Sturmian bounds for H₇⁶⁺ as a capped trigonal antiprism

Nuclei 1–3 (charge 1) are at height z = 0.72, 0.72 from the z axis, at azimuths 0°, 120° and 240°; nuclei 4–6 (charge 1) are at height z = −0.72, 0.72 from the z axis, at azimuths 60°, 180° and 300°; nucleus 7 (charge 1) is at (0,0,1.44). They are held fixed. An electron in ℝ³, at distances r₁, …, r₇ from them, has H = −½Δ − 1/r₁ − … − 1/r₇ in atomic units. We enclose its ground energy E.

Bounds are rounded outwards (lower ones down, upper ones up), and the ratios Mv/v up for E's lower bound and down for its upper one. Gaps and percentages of −E come from the printed bounds.

The point group C₃v makes the sites within {1–3} and {4–6} equivalent. The table gives the distances Rᵢⱼ, the potential of the other charges Zⱼ, and ⟨H⟩ (rounded up) in each nucleus's own 1s orbital. Distances, overlaps and matrices are shown rounded, but used unrounded.
site | to 1 | to 2 | to 3 | to 4 | to 5 | to 6 | to 7 | Σ Zⱼ/Rᵢⱼ | 1s energy
1 | 0 | 1.25 | 1.25 | 1.61 | 2.04 | 1.61 | 1.02 | 4.32 | −4.10
4 | 1.61 | 1.61 | 2.04 | 0 | 1.25 | 1.25 | 2.28 | 3.78 | −3.80
7 | 1.02 | 1.02 | 1.02 | 2.28 | 2.28 | 2.28 | 0 | 4.26 | −3.94
Site 1 gives E ≤ −4.10, and merging all 7 units of charge gives E ≥ −24.5.

In the inner product of −½Δ + k²/2, k/rᵢ = Σₙ Pᵢₙ/n, where Pᵢₙ projects on the n² Sturmians of shell n about site i (hydrogen orbitals, all with exponent k). So H ≥ −k²/2 exactly when K = Σ ZᵢPᵢₙ/n is at most k (Birman–Schwinger). Past shell N, replacing 1/n by 1/(N+1) raises K and gives a lower bound on E, while replacing it by 0 gives an upper bound. As Σₙ Pᵢₙ = 1, either leaves a finite matrix.

For N = 1, K ≤ 3.5 + ½Σ ZᵢPᵢ₁, and that sum's nonzero eigenvalues are those of Mᵢⱼ = S(Rᵢⱼ)Zⱼ, with the overlap S(R) = (1+kR)e^(−kR). For a positive v, the top one lies between the least and greatest (Mv)ᵢ/vᵢ (Collatz–Wielandt). At k = 4.15, S(1.02) = 0.076, S(1.25) = 0.035, S(1.61) = 0.0096, S(2.04) = 0.0020 and S(2.28) = 0.00082. Here are M, with its columns summed over equivalent sites, and a v:
M | 1–3 | 4–6 | 7 | v | Mv/v
1 | 1.070 | 0.021 | 0.076 | 1 | 1.168
4 | 0.021 | 1.070 | 0.001 | 1 | 1.092
7 | 0.229 | 0.002 | 1 | 1 | 1.232
So K ≤ 3.5 + 1.232/2 ≤ 4.15, and E ≥ −8.61125.
For the upper bound, K ≥ Σ ZᵢPᵢ₁. At k = 2.1, S(1.02) = 0.370, S(1.25) = 0.264, S(1.61) = 0.149, S(2.04) = 0.073 and S(2.28) = 0.048. Here are M, with its columns summed over equivalent sites, and a v:
M | 1–3 | 4–6 | 7 | v | Mv/v
1 | 1.528 | 0.371 | 0.370 | 3 | 2.144
4 | 0.371 | 1.528 | 0.048 | 2 | 2.157
7 | 1.110 | 0.145 | 1 | 3 | 2.206
So K reaches 2.144 ≥ 2.1, and E ≤ −2.205.

More shells, with k tuned, give these bounds in interval arithmetic. Only functions invariant under C₃v are needed, as the ground state is positive.
N | functions | tail 7/(N+1) | lower | upper | gap/(−E) | time
1 | 3 | 7/2 | −8.38 | −2.26 | 117% | 20 ms
2 | 11 | 7/3 | −5.80 | −3.72 | 40% | 10 ms
3 | 26 | 7/4 | −5.37 | −4.72 | 12% | 10 ms
4 | 51 | 7/5 | −5.29 | −5.11 | 3.4% | 20 ms
6 | 139 | 1 | −5.259 | −5.229 | 0.57% | 30 ms
8 | 294 | 7/9 | −5.254 | −5.242 | 0.23% | 70 ms
12 | 878 | 7/13 | −5.2508 | −5.2469 | 0.074% | 0.6 s
16 | 1953 | 7/17 | −5.2500 | −5.2481 | 0.036% | 3.8 s
From N = 8 to 16 the gap falls like N^−2.7. The upper bound passes site 1's −4.10 by N = 3. An uncertified Ritz calculation in 337 Gaussians gives −5.2492.

A cut only misprices the weight beyond it. Here, uncertified, are the N = 16 trial state's weights ⟨Pᵢₙ⟩ in percent, the Gaussians' ⟨1/rᵢ⟩ = −∂E/∂Zᵢ, and the same derivative of the N = 2 lower bound.
site | n=1 | 2 | 3 | 4 | 5 | n>5 | ⟨1/rᵢ⟩ | at N=2
1 | 22.8 | 40.7 | 29.0 | 5.5 | 0.8 | 1.2 | 1.09 | 1.38
4 | 6.3 | 19.6 | 33.1 | 26.7 | 9.6 | 4.7 | 0.726 | 0.929
7 | 19.7 | 37.5 | 29.4 | 9.1 | 2.3 | 2.0 | 1.02 | 1.57
So ⟨−½Δ⟩ ≈ −5.249 + 3×1.09 + 3×0.726 + 1.02 ≈ 1.2. Cutting only some sites from 12 shells to 2 drops the lower bound from −5.251 to −5.657 for {4–6} (7.7% of −E), −5.318 for {1–3} (1.3%) and −5.286 for {7} (0.67%).

Taking one nucleus away, with the others fixed, releases its repulsion less the rise in E:
removed | N | new E | repulsion lost | net energy released
1 | 9 | [−4.3129, −4.3056] | [4.3191, 4.3192] | [3.3747, 3.3840]
4 | 9 | [−4.5961, −4.5886] | [3.7762, 3.7763] | [3.1148, 3.1243]
7 | 16 | [−4.4094, −4.4080] | [4.2638, 4.2639] | [3.4218, 3.4252]
Losing nucleus 7 provably releases most among these.